Barta's bound for the Heisenberg model on a 16-site fragment of the simple cubic lattice

For 16 spins 1/2, H = Σ Sᵢ·Sⱼ over 26 bonds: 1–2, 1–4, 1–7, 2–5, 2–8, 3–4, 3–9, 4–5, 4–10, 5–6, 5–11, 6–12, 7–8, 7–10, 7–13, 8–11, 8–14, 9–10, 10–11, 10–15, 11–12, 11–16, 13–14, 13–15, 14–16, 15–16. Bound the lowest energy E with total Sᶻ = 0, and the step from E to the lowest energy with Sᶻ = 1.

Bounds are rounded outwards (lower ones down, upper ones up) unless marked “about”. Errors and the step's range come from the printed bounds.

Rotating the sublattice {1,3,5,8,10,12,13,16} by π about z (Marshall) makes every exchange element −1/2, so E ≥ min Hψ/ψ for any ψ > 0 on the 12,870 configurations with 8 spins down. By Lieb–Mattis the ground state has spin (8 − 8)/2 = 0, so E is its energy. If a counts antiparallel bonds, ψ = 1 has Hψ/ψ = 6.5 − a. As a is at most 26 and averages 26×2×8×8/(16×15) = 208/15, −19.5 ≤ E ≤ −7.366.

Take ψ = tᵃ with t = 1.25. Exchanging an antiparallel bond's spins adds −½t^(the change in a) to the diagonal energy. The worst configuration at each a:
a | configurations | down spins of the worst | Hψ/ψ
26 | 2 | {2,4,6,7,9,11,14,15} | −6.5 − ½(2t⁻² + 7t⁻⁴ + 8t⁻⁵ + 4t⁻⁶ + 4t⁻⁷ + t⁻⁸) ≥ −10.912
24 | 4 | {2,3,4,6,7,11,14,15} | −5.5 − ½(t² + t⁻² + 2t⁻³ + 8t⁻⁴ + 7t⁻⁵ + 3t⁻⁶ + 2t⁻⁷) ≥ −10.502
22 | 22 | {1,3,5,8,10,12,14,15} | −4.5 − ½(4 + 3t⁻² + 6t⁻³ + 4t⁻⁴ + 4t⁻⁵ + t⁻⁶) ≥ −10.602
21 | 48 | {2,3,6,7,10,11,14,15} | −4 − ½(t³ + t + 1 + t⁻¹ + 6t⁻² + 4t⁻³ + 4t⁻⁴ + 3t⁻⁵) ≥ −10.757
20 | 102 | {2,3,5,7,10,12,14,15} | −3.5 − ½(3 + 6t⁻¹ + 8t⁻² + 2t⁻³ + t⁻⁴) ≥ −10.677
19 | 208 | {1,3,6,8,10,11,14,15} | −3 − ½(2t + 4 + 4t⁻¹ + 7t⁻² + 2t⁻³) ≥ −10.602
18 | 400 | {2,4,6,7,9,10,14,15} | −2.5 − ½(t⁸ + 3 + 6t⁻² + 6t⁻³ + 2t⁻⁴) ≥ −10.846
17 | 844 | {1,4,6,8,10,11,14,15} | −2 − ½(t³ + t² + 2t + 5 + 3t⁻¹ + 5t⁻²) ≥ −10.308
16 | 1392 | {2,4,6,8,9,10,14,15} | −1.5 − ½(t⁴ + 2t³ + t² + 7 + 2t⁻¹ + 3t⁻²) ≥ −10.716
15 | 1832 | {3,4,6,7,8,10,14,15} | −1 − ½(t⁴ + 2t³ + t² + 3t + 5 + t⁻¹ + 2t⁻²) ≥ −10.371
14 | 2224 | {1,4,6,7,9,10,14,15} | −0.5 − ½(t⁸ + t⁴ + 2t² + 5 + 2t⁻¹ + 2t⁻² + t⁻⁴) ≥ −10.409
13 | 2148 | {5…11,13} | −½(t⁵ + t⁴ + t³ + 3t² + 4t + 3) ≥ −10.067
12 | 1714 | {2,7…12,15} | 0.5 − ½(t⁷ + t⁵ + t³ + 3t² + 3t + 3) ≥ −10.106
11 | 1052 | {2,3,6,7,8,9,13,14} | 1 − ½(t⁷ + 3t⁴ + 2t³ + 2t + 3) ≥ −9.750
10 | 538 | {1,4,6,7,9,10,13,15} | 1.5 − ½(t⁸ + t⁶ + 3t⁴ + t² + 4) ≥ −9.831
9 | 256 | {1,2,4,5,7,10,13,15} | 2 − ½(5t⁴ + 3t³ + t²) ≥ −7.815
8 | 66 | {1,2,3,7,8,9,13,14} | 2.5 − ½(t⁷ + 2t⁵ + 2t⁴ + 2t³ + t²) ≥ −8.112
7 | 12 | {1,2,3,4,7,8,9,10} | 3 − ½(t⁵ + 3t⁴ + 3t³) ≥ −5.118
6 | 6 | {1,3,4,7,9,10,13,15} | 3.5 − ½(t⁸ + 2t⁶ + 3t⁴) ≥ −6.958
So E ≥ −10.912. Raising t worsens the row a = 18, and lowering it a = 26. Numerically, those values of a hold 11% and 12% of the true state's weight.

For comparison, H is the sum of the stars of 2, 3, 4 and 5 bonds around {1,3,5,8,10,12,13,16}, with the minima −(2 + 2)/4, −(3 + 2)/4, −(4 + 2)/4 and −(5 + 2)/4, so E ≥ −2×1 − 3×1.25 − 2×1.5 − 1.75 = −10.5.

The eigenvector certifies −9.65729 ≤ E ≤ −9.65728. Barta's and Rayleigh's bounds, each optimized, with parameters counted after symmetry and errors relative to that upper end:
  tᵃ (1 parameter): −10.873 (13%) and −9.210 (4.6%)
  a factor per bond (16 parameters, 0.2 s): −10.488 (8.6%) and −9.433 (2.3%)
  + pairs at distance 2 (36 parameters, 0.7 s): −10.271 (6.4%) and −9.557 (1.0%)
  + all pairs (56 parameters, 2 s): −10.107 (4.7%) and −9.591 (0.69%)
Rayleigh's best t is about 1.353, and at its unrounded value Barta's bound is about −15.1.

With 7 spins down, such functions give [−9.636, −9.103]. So by them alone the singlet–triplet gap lies between −9.636 + 9.591 = −0.045 and −9.103 + 10.107 = 1.004, which doesn't even show its sign. That sector's eigenvector certifies [−9.14053, −9.14052], and the two eigenvectors narrow the difference to [0.51675, 0.51677].